Bounding an observable with 2-RDM conditions: one empty orbital and three lone pairs of the cyanomethyl anion with its N–C2 bond stretched to 3.05 Å

The cyanomethyl anion (C₂H₂N⁻, SMILES N#C[CH2-], with its heavy atoms numbered from the left), with its N–C2 bond stretched from 1.18 to 3.05 Å. Its heavy atoms lie in the xy plane. We keep 6 electrons in 6 localized RHF/6-31G orbitals, and freeze the other 16. Filled in the mean field: 1 = sp(C2), 2 = p(N), 3 = pz(N). Empty: 4 = pz(C2), 5 = outer p(N), 6 = outer pz(N). Outer orbitals lie beyond the valence shells.

H = Σ h_pq E_pq + ½ Σ (pq|rs)(E_pq E_rs − δ_qr E_ps), where E_pq = a_p†a_q + b_p†b_q, and a and b annihilate up and down electrons. Our bounds are for this finite model, defined by these rounded integrals, with h_pq = h_qp, (pq|rs) = (qp|rs) = (rs|pq) and all others zero. All energies are in millihartree.
h11 = −1804, h22 = −2068, h33 = −2047, h44 = −1425, h55 = −1073, h66 = −1078, h12 = −1, h25 = 448, h34 = 107, h36 = 447, h46 = −62
(11|11) = 655, (11|22) = 195, (11|33) = 201, (11|44) = 552, (11|55) = 193, (11|66) = 195, (22|22) = 620, (22|33) = 548, (22|44) = 179, (22|55) = 570, (22|66) = 521, (33|33) = 596, (33|44) = 188, (33|55) = 511, (33|66) = 558, (44|44) = 588, (44|55) = 177, (44|66) = 181, (55|55) = 555, (55|66) = 504, (66|66) = 554
(13|13) = 2, (14|14) = 90, (16|16) = 1, (23|23) = 30, (24|24) = 1, (25|25) = 137, (26|26) = 15, (34|34) = 20, (35|35) = 15, (36|36) = 133, (45|45) = 1, (46|46) = 8, (56|56) = 25
(11|25) = −4, (11|34) = 49, (11|36) = −6, (11|46) = −22, (22|25) = −163, (22|34) = −64, (22|36) = −144, (22|46) = 35, (33|25) = −142, (33|34) = −70, (33|36) = −155, (33|46) = 38, (44|25) = −7, (44|34) = 55, (44|36) = −10, (44|46) = −27, (55|25) = −158, (55|34) = −58, (55|36) = −141, (55|46) = 34, (66|25) = −144, (66|34) = −65, (66|36) = −155, (66|46) = 38
(13|14) = 14, (14|16) = −4, (23|24) = −5, (23|26) = −8, (23|35) = −8, (23|45) = 2, (23|56) = 24, (24|26) = 2, (24|35) = 2, (24|56) = −4, (25|34) = 25, (25|36) = 105, (25|46) = −21, (26|35) = 15, (26|45) = −3, (26|56) = −7, (34|36) = 28, (34|46) = −10, (35|45) = −2, (35|56) = −7, (36|46) = −25, (45|56) = 2

We want two-sided bounds on A = d4, the probability that pz(C2) is doubly occupied, in the lowest singlet. Which conditions matter for it? The variational 2-RDM (two-electron reduced density matrix) lower bound, or bootstrap, is a semidefinite program. Its unknowns are the one- and two-body moments (expectation values), and it minimizes ⟨H⟩ under conditions that the true state meets. The moments that it finds, the minimizer, need not be those of any state. They can be taken real, and averaged over spin rotations and the changes of orbitals' signs that leave H unchanged. We start with the sum rules ⟨N⟩ = 6, ⟨E_pq N⟩ = 6⟨E_pq⟩ and ⟨S²⟩ = 0, and with ⟨O†O⟩ ≥ 0 for every O that removes two electrons (the P condition), adds two (Q) or moves one (G). To bound A, we minimize ⟨A⟩ or ⟨−A⟩ instead, with the ceiling ⟨H⟩ ≤ −6308.02, which is just above the energy of the trial state. At each step we try further conditions, going on to larger ones, up to a limit, if none gains much. We shortlist them by their results, and from that list keep the cheapest that narrows the range at least half as much as the best. Tables also give the gain in the energy bound.

For orbital 1, say, α1 = a1†a1, β1 = b1†b1, α1′ = 1 − α1, n1 = E11, m1 = 2 − n1, S1 is its spin, and z1, s1 and d1 project on zero, single and double occupation. A configuration lists the number of electrons in each orbital. We compare with a trial state, here the lowest singlet eigenvector, at −6308.028. Its main configurations, with their weights rounded down, are 222000 95.0%, 022200 2.4%, 211011 0.65%, 221100 0.56%, 202020 0.41%, 220002 0.38%. Numbers are computed in floating point unless they are called proved. Proved bounds are rounded outwards. Unproved energies and gains can be off by 1 in their last digit, as we round them so that they add up. Working uses the printed numbers, an expectation value given without working uses the unrounded moments, and a 0 may be a small number rounded.

The trial state has ⟨A⟩ = 0.0258. Adding λA to H, made Hermitian, would change its energy by λ⟨A⟩ − ½χλ² to second order, with χ = 0.087 per hartree. So actual states with a small extra energy g can shift ⟨A⟩ by about √(2χg). P, Q and G bound the energy by −6312.387, which is g = 4.367 below the ceiling, and that suggests a range of ±0.0276. Diagonalizing H + λA for all λ shows that actual singlet states within that g shift it by −0.0203 and +0.0347 at most.

Step 1. The range is 0.0078 to 0.0605, a width of 0.0527. We always look at the end that is further from the trial state's value. Here that is the upper end, the minimizer of ⟨−A⟩. We show a few of the moments, rounded, in units of 10⁻⁴. We mostly pick ones that differ a lot from the trial state's, or that A or a test below depends on.
moment | meaning | trial state | minimizer
d4 | pz(C2) doubly occupied | 258 | 605
m1 | holes in sp(C2) | 496 | 1351
n4 | electrons in pz(C2) | 607 | 1993
m1n4 | holes in sp(C2) times electrons in pz(C2) | 991 | 2697
n4n5 | electrons in pz(C2) times electrons in outer p(N) | 26 | 326
E41² | a pair from sp(C2) to pz(C2) | −3091 | −4522
E43n4 | an electron from pz(N) to pz(C2), times electrons in pz(C2) | −37 | −338
Against the trial state, the minimizer changes the terms of H that move no electrons by +27.96. Among the others, it saves most on moving a pair from sp(C2) to pz(C2) (−12.88), then an electron from pz(N) to pz(C2) (−8.47).
With K = n4 + n5 + n6 electrons excited, ⟨K(K − 1)⟩/⟨K⟩ would be 1 for double excitations alone. It is 0.99 in the trial state and 1.21 in the minimizer, whose excitations come in larger bunches.

In the first two steps we search separately for broken equations ⟨[H, E_pq]⟩ = 0, and may reserve a numbered test for one of them, even if other kinds of test promise more. To find the other numbered tests, we scan thousands of simple inequalities at the minimizer, and pick a few that it breaks, favouring short ones with a large estimated gain.

(1) An eigenstate's energy doesn't change to first order when pz(N) is rotated into pz(C2), so ⟨[H, E43]⟩ = 0. We write out the commutator's largest terms, with the moments as plain numbers, and add the others last.
⟨[H, E43]⟩ = ⟨159 E43 + 125 E43² + 360 E43n4 + 57 n4 − 84 m1 + 42 m1n4 + 135 E52E43 + …⟩ = 159(0.1208) + 125(−0.1264) + 360(−0.0338) + 57(0.1993) − 84(0.1351) + 42(0.2697) + 135(−0.0694) + (−0.86) ≈ −7.65, which is impossible.

(2) An odd number of electrons in p(N), pz(C2) and outer p(N) leaves a net spin. With Y = m2 + n4 − n5 − 1 and T = S2 + S4 + S5, Y + 2Tz is odd, so its square is at least 1, and averaging over rotations gives 3Y² + 4T² ≥ 3.
⟨Y²⟩ = ⟨1 − m2 − n4 + 3 n5 + 2 z2 + 2 d4 + 2 d5 + 2 m2n4 − 2 m2n5 − 2 n4n5⟩ = 10000 − 444 − 1993 + 3(227) + 2(64) + 2(605) + 2(65) + 2(199) − 2(402) − 2(326) = 8654
⟨T²⟩ = ⟨¾ s2 + ¾ s4 + ¾ s5 + 2 S2·S4 + 2 S2·S5 + 2 S4·S5⟩ = ¾(316) + ¾(783) + ¾(98) + 2(−111) + 2(−38) + 2(−43) ≈ 514
⟨3Y² + 4T² − 3⟩ = 3(8654) + 4(514) − 30000 = −1982, which is impossible. The trial state gives 45.

(3) X = n4 − m1, the electrons in sp(C2) and pz(C2) less 2, takes integer values, so X² ≥ X.
⟨X⟩ = ⟨n4 − m1⟩ = 1993 − 1351 = 642
⟨X²⟩ = ⟨m1 + n4 + 2 z1 + 2 d4 − 2 m1n4⟩ = 1351 + 1993 + 2(596) + 2(605) − 2(2697) = 352
⟨½X(X − 1)⟩ = ½(352) − ½(642) = −145, which is impossible. The trial state gives 11.5.

Erdahl's T1 condition is ⟨O†O + OO†⟩ ≥ 0 for any sum O of products of three annihilators. The three-body terms cancel. T2 is like T1, but for products of a creator followed by two annihilators. T2′ extends T2 by letting each of its two squares add its own single annihilators, on any of the same orbitals, to O. Three sets in braces give the orbitals for each of O's three factors. Doublet or quartet limits O to that spin. We can ask that a few orbitals have a positive reduced density matrix, with only the electron numbers and spins that the other orbitals can complete. Its higher moments are new unknowns, shared with any other condition on those orbitals. A triangle inequality says that the probabilities of an occupation pattern on three spin orbitals and of its opposite have a nonnegative sum. The Brillouin conditions are ⟨[H, E_pq]⟩ = 0, which holds in any eigenstate.
A condition's cost is its number of Lagrange multipliers: one for an equation or inequality, and r(r + 1)/2 for each spin block with r rows, which makes 2034 for P, Q and G.
To search for good orbitals for a type of condition, we estimate the gains of many choices for the end that we look at, solve with up to three of the most promising, and list the best for that end. Other candidates may just take the orbitals of a numbered test. In all we solve with 17 conditions, and list 10. From a long list like this one we also drop some at random, but never the best of all for that end.
condition | cost | energy gain | least ⟨A⟩ | greatest ⟨A⟩ | width
(1) alone | 1 | 0.000 | 0.0079 | 0.0601 | 0.0522
(3) alone | 1 | 1.338 | 0.0108 | 0.0561 | 0.0453
density matrix of {1,4} | 15 | 1.338 | 0.0108 | 0.0561 | 0.0453
Brillouin conditions | 15 | 0.000 | 0.0079 | 0.0600 | 0.0521
(2) for every choice of orbitals | 60 | 1.123 | 0.0101 | 0.0564 | 0.0463
T2′ on {4,6}†{2}{5} | 81 | 1.212 | 0.0091 | 0.0547 | 0.0456
density matrix of {2,4,5} | 105 | 0.867 | 0.0084 | 0.0566 | 0.0482
quartet T2 on {4}†{1,3,4,5,6}{2,3,4,5,6} | 120 | 2.667 | 0.0130 | 0.0492 | 0.0362
T1 on {3,6}{2,3,4}{4,5,6} | 396 | 3.175 | 0.0137 | 0.0420 | 0.0283
all triangle inequalities | 440 | 1.318 | 0.0102 | 0.0551 | 0.0449
The Brillouin conditions close 0% of the energy gap, and 1% of the range. We keep quartet T2 on {4}†{1,3,4,5,6}{2,3,4,5,6}.

Step 2. We look at the upper end, the minimizer of ⟨−A⟩.
moment | meaning | trial state | minimizer
d4 | pz(C2) doubly occupied | 258 | 492
n4 | electrons in pz(C2) | 607 | 1208
m2n5 | holes in p(N) times electrons in outer p(N) | 261 | 316
S3·S5 | spin correlation of pz(N) and outer p(N) | 13 | 32
E41² | a pair from sp(C2) to pz(C2) | −3091 | −3908
⟨K(K − 1)⟩/⟨K⟩ is 1.28, against 0.99 in the trial state.

(4) An odd number of electrons in pz(N) and outer pz(N) leaves a net spin. With Y = 2 m2 + m3 − 2 n5 − n6 − 1 and T = S3 + S6, Y + 2Tz is odd, so 3Y² + 4T² ≥ 3.
⟨Y²⟩ = ⟨1 − m3 + 8 n5 + 3 n6 + 8 z2 + 2 z3 + 8 d5 + 2 d6 + 4 m2m3 − 8 m2n5 − 4 m2n6 − 4 m3n5 − 2 m3n6 + 4 n5n6⟩ = 10000 − 367 + 8(192) + 3(189) + 8(55) + 2(109) + 8(54) + 2(54) + 4(108) − 8(316) − 4(133) − 4(143) − 2(332) + 4(135) = 9610
⟨T²⟩ = ⟨¾ s3 + ¾ s6 + 2 S3·S6⟩ = ¾(149) + ¾(82) + 2(−34) ≈ 105
⟨3Y² + 4T² − 3⟩ = 3(9610) + 4(105) − 30000 = −750, which is impossible. The trial state gives 51.

(5) W = 3 S2·S5 − 5 S3·S5 vanishes unless outer p(N) has an unpaired electron. If only orbital 2 has one too, W ≥ −9/4, and if only 3 has, W ≥ −5/4. If both have, W is −½ in the quartet and −3 or 4 in the doublets. So W ≥ −3 s5.
⟨3 s5 + 3 S2·S5 − 5 S3·S5⟩ = 3(83) + 3(−50) − 5(32) = −61, which is impossible. The trial state gives 10.

Braces limit O to some orbitals. The stability condition is ⟨[O†, [H, O]]⟩ ≥ 0 for every combination O of the E_pq, which keeps N and S and so can't lower the energy.
We solve with 16 conditions, and list 8.
condition | cost | energy gain | least ⟨A⟩ | greatest ⟨A⟩ | width
(4) alone | 1 | 0.210 | 0.0132 | 0.0463 | 0.0331
Brillouin conditions | 15 | 0.086 | 0.0131 | 0.0487 | 0.0356
density matrix of {2,3,5} | 105 | 0.210 | 0.0133 | 0.0465 | 0.0332
T1 on {2,3,5,6} | 220 | 0.472 | 0.0139 | 0.0432 | 0.0293
T2 on {3,4,6} | 423 | 0.466 | 0.0138 | 0.0468 | 0.0330
stability condition | 666 | 0.000 | 0.0130 | 0.0492 | 0.0362
T2′ on {4,5,6}†{2,3}{5,6} | 673 | 0.695 | 0.0147 | 0.0416 | 0.0269
T1 on {2,5,6}{3,4,6}{2,3,4,5} | 721 | 1.113 | 0.0168 | 0.0370 | 0.0202
We keep T2′ on {4,5,6}†{2,3}{5,6}.

Step 3. We look at the upper end, the minimizer of ⟨−A⟩. The unit is now 10⁻⁵.
moment | meaning | trial state | minimizer
d4 | pz(C2) doubly occupied | 2585 | 4163
n4 | electrons in pz(C2) | 6071 | 9803
m1n4 | holes in sp(C2) times electrons in pz(C2) | 9910 | 15876
m2n5 | holes in p(N) times electrons in outer p(N) | 2609 | 2847
E41² | a pair from sp(C2) to pz(C2) | −30908 | −37760
⟨K(K − 1)⟩/⟨K⟩ is 1.14, against 0.99 in the trial state.

(6) X = m2 − n5, or 2 less the electrons in p(N) and outer p(N), takes integer values, so X² ≥ X.
⟨X⟩ = ⟨m2 − n5⟩ = 2160 − 1850 = 310
⟨X²⟩ = ⟨m2 + n5 + 2 z2 + 2 d5 − 2 m2n5⟩ = 2160 + 1850 + 2(471) + 2(464) − 2(2847) = 186
⟨½X(X − 1)⟩ = ½(186) − ½(310) = −62, which is impossible. The trial state gives 28.5.

(7) This tests the amplitude for moving an electron from pz(N) to pz(C2) with the T1 operators u = a1a4b4, v = a1a3b4 and w = a1b3a4, writing (u,v) for ⟨u†v + vu†⟩.
(u,u) = ⟨α1α4β4 + α1′α4′β4′⟩ = ⟨½ m1 + d4 − ½ m1n4⟩ = ½(7960) + 4163 − ½(15876) = 205
(v,v) = ⟨α1α3β4 + α1′α3′β4′⟩ = ⟨½ n4 + ¼ m1m3 − ¼ m1n4 − ¼ m3n4 + ⅓ S1·S3 − ⅓ S1·S4 − ⅓ S3·S4⟩ = ½(9803) + ¼(755) − ¼(15876) − ¼(3009) + ⅓(−30) − ⅓(−18) − ⅓(−757) ≈ 617
(w,w) = ⟨α1β3α4 + α1′β3′α4′⟩ = ⟨½ n4 + ¼ m1m3 − ¼ m1n4 − ¼ m3n4 − ⅓ S1·S3 + ⅓ S1·S4 − ⅓ S3·S4⟩ = ½(9803) + ¼(755) − ¼(15876) − ¼(3009) − ⅓(−30) + ⅓(−18) − ⅓(−757) ≈ 625
(u,v) = ⟨−a4†a3α1′ + a4†a3β4⟩ = ⟨½ E43n4 − ⅙ E43m1 − ⅙ E41E13⟩ = ½(−751) − ⅙(137) − ⅙(−9) ≈ −397
(u,w) = ⟨b4†b3α1′ − b4†b3α4⟩ = ⟨−½ E43n4 + ⅓ E43m1 − ⅙ E41E13⟩ = −½(−751) + ⅓(137) − ⅙(−9) ≈ 423
(v,w) = ⟨−a3†b4†b3a4⟩ = ⟨⅔ S3·S4⟩ = ⅔(−757) ≈ −505
For O = 3u + v − w, (O,O) = 9(205) + 617 + 625 + 6(−397) − 6(423) − 2(−505) = −823, which is impossible. The trial state gives 168.

We solve with 16 conditions, and list 10.
condition | cost | energy gain | least ⟨A⟩ | greatest ⟨A⟩ | width
(7) alone | 1 | 0.108 | 0.0151 | 0.0409 | 0.0258
(6) for every choice of orbitals | 15 | 0.003 | 0.0147 | 0.0415 | 0.0268
Brillouin conditions | 15 | 0.021 | 0.0147 | 0.0413 | 0.0266
density matrix of {2,5} | 15 | 0.003 | 0.0147 | 0.0415 | 0.0268
doublet T1 on {1,3}{1,4,6}{3,4,6} | 171 | 0.330 | 0.0166 | 0.0389 | 0.0223
quartet T1 | 210 | 0.073 | 0.0151 | 0.0413 | 0.0262
quartet T2 on {1,3,4,6} | 300 | 0.193 | 0.0156 | 0.0398 | 0.0242
density matrix of {1,3,4,6} | 860 | 0.437 | 0.0170 | 0.0369 | 0.0199
doublet T1 | 2485 | 0.542 | 0.0178 | 0.0358 | 0.0180
all of T1 | 2695 | 0.543 | 0.0178 | 0.0358 | 0.0180
We keep doublet T1 on {1,3}{1,4,6}{3,4,6}.

Step 4. We look at the upper end, the minimizer of ⟨−A⟩. The unit is now 10⁻⁴.
moment | meaning | trial state | minimizer
d4 | pz(C2) doubly occupied | 258 | 389
m1 | holes in sp(C2) | 496 | 738
n4 | electrons in pz(C2) | 607 | 899
E41² | a pair from sp(C2) to pz(C2) | −3091 | −3689
E52E63 | electrons from p(N) to outer p(N) and from pz(N) to outer pz(N) | −1599 | −1633

We solve with 14 conditions, and list 7.
condition | cost | energy gain | least ⟨A⟩ | greatest ⟨A⟩ | width
Brillouin conditions | 15 | 0.003 | 0.0166 | 0.0388 | 0.0222
all triangle inequalities | 440 | 0.001 | 0.0166 | 0.0388 | 0.0222
quartet T2 on {3,5,6}†{2,4,5,6}{3,4,5,6} | 465 | 0.053 | 0.0169 | 0.0385 | 0.0216
T2′ on {2,3,5} | 606 | 0.004 | 0.0166 | 0.0387 | 0.0221
stability condition | 666 | 0.000 | 0.0166 | 0.0389 | 0.0223
density matrix of {2,3,5,6} | 860 | 0.293 | 0.0186 | 0.0351 | 0.0165
T1 on {2,3,4,5,6} | 875 | 0.192 | 0.0176 | 0.0360 | 0.0184
We keep the density matrix of {2,3,5,6}.

For comparison, we add whole conditions to P, Q and G in place of ours.
condition | cost | energy gap | width | width with the Brillouin conditions too
all of T1 | 2695 | 0.455 | 0.0180 | 0.0180
all of T2′ | 30201 | 0.129 | 0.0098 | 0.0098

For the conditions that we kept, the Lagrange multipliers write A and −A as constants plus terms with nonnegative expectation values (sum-of-squares certificates, too long to print). Rounding them and the trial state, checking in exact arithmetic and rounding the result outwards proves 0.0186 ≤ ⟨A⟩ ≤ 0.0351.